What does it cost to align the spins of Rn³⁶⁺?

Rn³⁶⁺ (tin-like radon) has 50 electrons and a fixed nucleus, with H = Σᵢ(−½∇ᵢ² − 86/rᵢ) + W (continuum, nonrelativistic, atomic units), where W sums 1/rᵢⱼ over 1225 pairs. Bound the lowest energy E(S) at total spin S = 0, 4, 7, 11, 15, 19, 20, 24 and 25, and compare it with the ground state's, E₀.

Bounds, including those on the percentage cost of full polarization, are rounded outwards (lower ones down, upper ones up). Gaps and percentages come from the printed numbers.

The Hartree–Fock determinant [Kr] 4d¹⁰ 4f⁴ ⁵I gives E₀ ≤ −21155. A multiplet of spin S or more has a component with 25 + S electrons up and 25 − S down, which fill levels separately. Without W, shell n holds n² of each at −3698/n²:

S | up, by shell | down, by shell | Σ 1/(2n²) | E(S) ≥
0 | 1 + 4 + 9 + 11 | 1 + 4 + 9 + 11 | 59/16 | −27273
4 | 1 + 4 + 9 + 15 | 1 + 4 + 9 + 7 | 59/16 | −27273
7 | 1 + 4 + 9 + 16 + 2 | 1 + 4 + 9 + 4 | 733/200 | −27107
11 | 1 + 4 + 9 + 16 + 6 | 1 + 4 + 9 | 181/50 | −26774
15 | 1 + 4 + 9 + 16 + 10 | 1 + 4 + 5 | 313/90 | −25722
19 | 1 + 4 + 9 + 16 + 14 | 1 + 4 + 1 | 1501/450 | −24670
20 | 1 + 4 + 9 + 16 + 15 | 1 + 4 | 33/10 | −24407
24 | 1 + 4 + 9 + 16 + 19 | 1 | 72/25 | −21301
25 | 1 + 4 + 9 + 16 + 20 | 0 | 12/5 | −17751

This already excludes S = 25 for the ground state. Smearing the 50 electrons to Gaussians of width s lowers their repulsion, and their difference from a screening charge (charges q shaped like exp(−r²/a²)) has a positive Coulomb energy. Dropping that square gives Onsager's inequality W ≥ Σᵢu(rᵢ) − D, with u(r) = maxₛ[Σq erf(r/√(a² + s²))/r − 1/(√(2π)s)] and D = ΣΣqq′/√(π(a² + a′²)). That leaves independent electrons, whose lowest levels we add up. In −½∇² − 86/r + u with no condition on the spin, (q, a) = (1.6, 0.017), (5.7, 0.047), (16, 0.12), (26.5, 0.31) gives D ≤ 5470.38 and, per electron, the lower bounds 1s² −3289.76, 2s² −610.58, 2p⁶ −592.88, 3s² −189.91, 3p⁶ −181.19, 3d¹⁰ −164.55, 4s² −79.76, 4p⁶ −75.73, 4d¹⁰ −68.22, 4f⁴ −58.33, so E₀ ≥ −15999.84 − 5470.38 ≥ −21471.

Refitting the screening for each S, and taking a determinant of that spin, brackets each excitation energy:

S | determinant | E(S) ≤ | E(S) ≥ | E(S) − E₀
0 | [Kr] 4d¹⁰ 4f⁴ | −21154 | −21471 | 0 to 317
4 | [Kr] 4d⁸ 4f⁶ | −21136 | −21451 | 0 to 335
7 | [Kr] 4d⁵ 4f⁷ 5s 5p | −21079 | −21389 | 0 to 392
11 | [Ar] 3d¹⁰ 4s 4p³ 4d⁵ 4f⁷ 5s 5p³ 5d² | −20938 | −21236 | 0 to 533
15 | [Ar] 3d⁶ 4s 4p³ 4d⁵ 4f⁷ 5s 5p³ 5d⁵ 5f | −20415 | −20690 | 465 to 1056
19 | [Ne] 3s² 3p³ 3d⁵ 4s 4p³ 4d⁵ 4f⁷ 5s 5p³ 5d⁵ 5f⁵ | −19801 | −20048 | 1107 to 1670
20 | [Ne] 3s 3p³ 3d⁵ 4s 4p³ 4d⁵ 4f⁷ 5s 5p³ 5d⁵ 5f⁶ | −19632 | −19872 | 1283 to 1839
24 | 1s² 2s 2p³ 3s 3p³ 3d⁵ 4s 4p³ 4d⁵ 4f⁷ 5s 5p³ 5d⁵ 5f⁷ 5g³ | −17204 | −17386 | 3769 to 4267
25 | 1s 2s 2p³ 3s 3p³ 3d⁵ 4s 4p³ 4d⁵ 4f⁷ 5s 5p³ 5d⁵ 5f⁷ 5g⁴ | −13860 | −14010 | 7145 to 7611

Here are the certificates for four of these rows. For S = 11, (q, a) = (2, 0.018), (8, 0.057), (21.5, 0.16), (18, 0.41) and D ≤ 5234.19 (the unrounded sum of self-energies near 88.7, 448, 1153, 315 and cross terms near 302, 301, 99.0, 1143, 393, 992). For S = 15, (q, a) = (2.2, 0.019), (8.1, 0.059), (19.7, 0.17), (19.8, 0.46) and D ≤ 4801.37 (the unrounded sum of self-energies near 102, 444, 911, 340 and cross terms near 324, 286, 107, 1001, 390, 897). For S = 20, (q, a) = (2.2, 0.019), (8.5, 0.061), (15.9, 0.18), (23.3, 0.48) and D ≤ 4334.12 (the unrounded sum of self-energies near 102, 473, 560, 451 and cross terms near 330, 218, 120, 802, 462, 815). For S = 25, (q, a) = (1.7, 0.027), (5.7, 0.076), (15.6, 0.19), (27, 0.47) and D ≤ 3537.11 (the unrounded sum of self-energies near 42.7, 171, 511, 619 and cross terms near 136, 156, 110, 490, 365, 938). Lower bounds on the filled levels:

subshell | S = 11 | S = 15 | S = 20 | S = 25
1s | 1↑ 1↓ −3295.84 | 1↑ 1↓ −3314.03 | 1↑ 1↓ −3335.84 | 1↑ −3429.46
2s | 1↑ 1↓ −616.94 | 1↑ 1↓ −632.85 | 1↑ 1↓ −651.16 | 1↑ −697.60
2p | 3↑ 3↓ −599.38 | 3↑ 3↓ −615.88 | 3↑ 3↓ −634.95 | 3↑ −688.65
3s | 1↑ 1↓ −195.01 | 1↑ 1↓ −204.93 | 1↑ −216.71 | 1↑ −234.66
3p | 3↑ 3↓ −186.40 | 3↑ 3↓ −196.82 | 3↑ −209.20 | 3↑ −229.26
3d | 5↑ 5↓ −170.07 | 5↑ 1↓ −181.80 | 5↑ −195.58 | 5↑ −218.56
4s | 1↑ −83.38 | 1↑ −87.63 | 1↑ −92.81 | 1↑ −99.04
4p | 3↑ −79.39 | 3↑ −83.77 | 3↑ −89.15 | 3↑ −95.97
4d | 5↑ −71.98 | 5↑ −76.71 | 5↑ −82.55 | 5↑ −89.98
4f | 7↑ −62.26 | 7↑ −67.51 | 7↑ −74.22 | 7↑ −81.44
5s | 1↑ −45.00 | 1↑ −46.44 | 1↑ −48.35 | 1↑ −50.49
5p | 3↑ −43.09 | 3↑ −44.56 | 3↑ −46.51 | 3↑ −48.83
5d | 2↑ −39.63 | 5↑ −41.16 | 5↑ −43.22 | 5↑ −45.64
5f | empty | 1↑ −36.92 | 6↑ −39.08 | 7↑ −41.19
5g | empty | empty | empty | 4↑ −35.85

So E(11) ≥ −16001.76 − 5234.19 ≥ −21236, E(15) ≥ −15888.52 − 4801.37 ≥ −20690, E(20) ≥ −15536.92 − 4334.12 ≥ −19872 and E(25) ≥ −10472.09 − 3537.11 ≥ −14010. As −20690 > −21155, every ground state of Rn³⁶⁺ has S ≤ 14. S = 11 is not excluded: its determinant is 217 above the best one, but its gap is 298. Between neighbouring rows the bounds prove E(11) < E(15), E(15) < E(19), E(20) < E(24) and E(24) < E(25).

Each gap, split by evaluating the steps in the determinant, against its exchange energy X (uncertified):

S | gap | smearing loss | dropped square | the rest | X | gap/X
0 | 317 | 140 | 174 | 3 | 333 | 0.95
4 | 315 | 138 | 175 | 2 | 334 | 0.94
7 | 310 | 135 | 172 | 3 | 333 | 0.93
11 | 298 | 129 | 167 | 2 | 332 | 0.90
15 | 275 | 118 | 154 | 3 | 318 | 0.86
19 | 247 | 105 | 140 | 2 | 310 | 0.80
20 | 240 | 101 | 136 | 3 | 310 | 0.77
24 | 182 | 75 | 106 | 1 | 287 | 0.63
25 | 150 | 55 | 93 | 2 | 266 | 0.56

From S = 0 to 25 the antiparallel pairs, which no Fermi hole keeps apart, go from 625 to 0, and the smearing loss from 42% to 21% of X. Full polarization costs between 33.7% and 35.5% of the total binding energy.